Magnetization steps of spins 1/2 on a polyhedron of 4 triangles and 8 quadrilaterals

All 12 sites have spin s = 1/2. H = Σ J Sᵢ·Sⱼ over 22 bonds:
J = 1 on the path 1–2–…–12, 1–4, 1–5, 2–6, 3–6, 3–11, 4–12, 5–8, 7–9, 7–11, 8–12, 10–12
Bound the lowest energy E(S) of each total spin. With M the total Sᶻ, which M are provably the ground state's in H − hM?

Bounds on E(S) are rounded outwards (lower ones down, upper ones up). Gaps, steps and percentages come from the printed numbers.

The polarized state has E(6) = 22×0.25 = 5.5. A magnon Σ uᵢS⁻ᵢ lowers this by ε if εuᵢ = Σⱼ J sⱼ(uᵢ − uⱼ). Here Σⱼ J sⱼ is 1.5 on {1,2,9,10} and 2 on {3…8,11,12}, which leads to ε(ε − 1/2)(ε − 3/2)(ε − 2)³(ε − 5/2)(ε − 7/2)(ε² − 4ε + 13/4)² = 0. The largest ε is 3.5. Magnons are bosons whose hard cores and SᶻSᶻ repulsion (J > 0) only raise the energy, so E(6 − k) ≥ 5.5 − 3.5k, and ε is the saturation field. A mode with this ε has u = 1 on {3,5,7,12} and −1 on {4,6,8,11}, and 0 elsewhere.

For S = 4, split H − 3.5M into solvable pieces, whose minima add up to a lower bound. S(A) sums the spins on the sites A, and a ⊗ b → c gives the sizes of two spins and of their sum. M′ is a piece's own M:
  S₁·S₂ − 2M′ is least at 1/2 ⊗ 1/2 → 1: 0.25 − 2×1 = −1.75; likewise S₉·S₁₀
  S₃·S₄ − M′ is least at 1/2 ⊗ 1/2 → 0: −0.75 − 1×0 = −0.75; likewise S₅·S₆, S₇·S₁₁ and S₈·S₁₂
  S₃·S₁₁ − M′ is least at 1/2 ⊗ 1/2 → 0: −0.75 − 1×0 = −0.75; likewise S₄·S₁₂, S₅·S₈ and S₆·S₇
  0.5 S(1,4,5)² − 1.5M′ is least at spin 1/2: 0.5×0.75 − 1.5×(1/2) = −0.375; likewise S(2,3,6)², S(7,8,9)² and S(10,11,12)²
The pieces' fields total 2 + 1.5 = 3.5 on 1, 2, 9, 10; 1.5 + 2×1 = 3.5 on 3…8, 11, 12. Subtract the squares' s(s+1) terms, 4.5. The sum is −2×1.75 − 4×0.75 − 4×0.75 − 4×0.375 − 4.5 = −15.5, so at M = S, E(S) ≥ −15.5 + 3.5S.

A moment bound minimizes ⟨H⟩ requiring only ⟨O†O⟩ ≥ 0 for spin polynomials O of a given degree (at degree 3, scalars and vectors on connected sites), and that S² acts as S(S+1) in the moments used. From degree 2 it also uses two facts about a sector's lowest state: ⟨[H, Sᵢ·Sⱼ×Sₖ]⟩ = 0, and ⟨[O, [H, O]]⟩ ≥ 0 for O = Σ c Sᵢ·Sⱼ. At S = 4 the sizes are 12 (<0.1 s), 224 (0.3 s) and 1103 (2 s) moments. Certified bounds on E(S), with the pieces retuned for each S:
S | multiplets | magnons ≥ | pieces ≥ | degree 1 ≥ | degree 2 ≥ | degree 3 ≥ | trial ≤
5 | 11 | 2.000 | 2.000 | −4.376 | 1.999 | 1.999 | 2.000
4 | 54 | −1.500 | −1.500 | −6.792 | −1.019 | −0.952 | −0.946
3 | 154 | −5.000 | −4.750 | −8.726 | −3.359 | −3.218 | −3.109
2 | 275 | −8.500 | −7.167 | −10.176 | −5.097 | −4.926 | −4.706
1 | 297 | −12.000 | −8.167 | −11.142 | −6.272 | −6.108 | −6.015
0 | 132 | −15.500 | −8.500 | −11.626 | −6.838 | −6.766 | −6.761

Relative to the spectrum's width, about 5.5 + 6.761 = 12.261, the worst gaps to the trial energies are 71% for magnons (at S = 0), 20% for pieces (at S = 2), 52% for degree 1 (at S = 5), 3.2% for degree 2 (at S = 2) and 1.8% for degree 3 (at S = 2).

M = S is lowest wherever its trial energy − hS is below the lower bound − hS′ of every other spin S′. That proves these steps below saturation:
  M = 0 between h = 0 and −6.108 + 6.761 = 0.653
  M = 1 between h = −6.015 + 6.766 = 0.751 and −4.926 + 6.015 = 1.089
  M = 2 between h = −4.706 + 6.108 = 1.402 and −3.218 + 4.706 = 1.488
  M = 3 between h = −3.109 + 4.926 = 1.817 and −0.952 + 3.109 = 2.157
  M = 4 between h = −0.946 + 3.218 = 2.272 and 2 + 0.946 = 2.946
  M = 5 between h = 2 + 0.952 = 2.952 and 5.5 − 2 = 3.5
The widest of these, at 2/3 of the full M, spans 19% of the saturation field.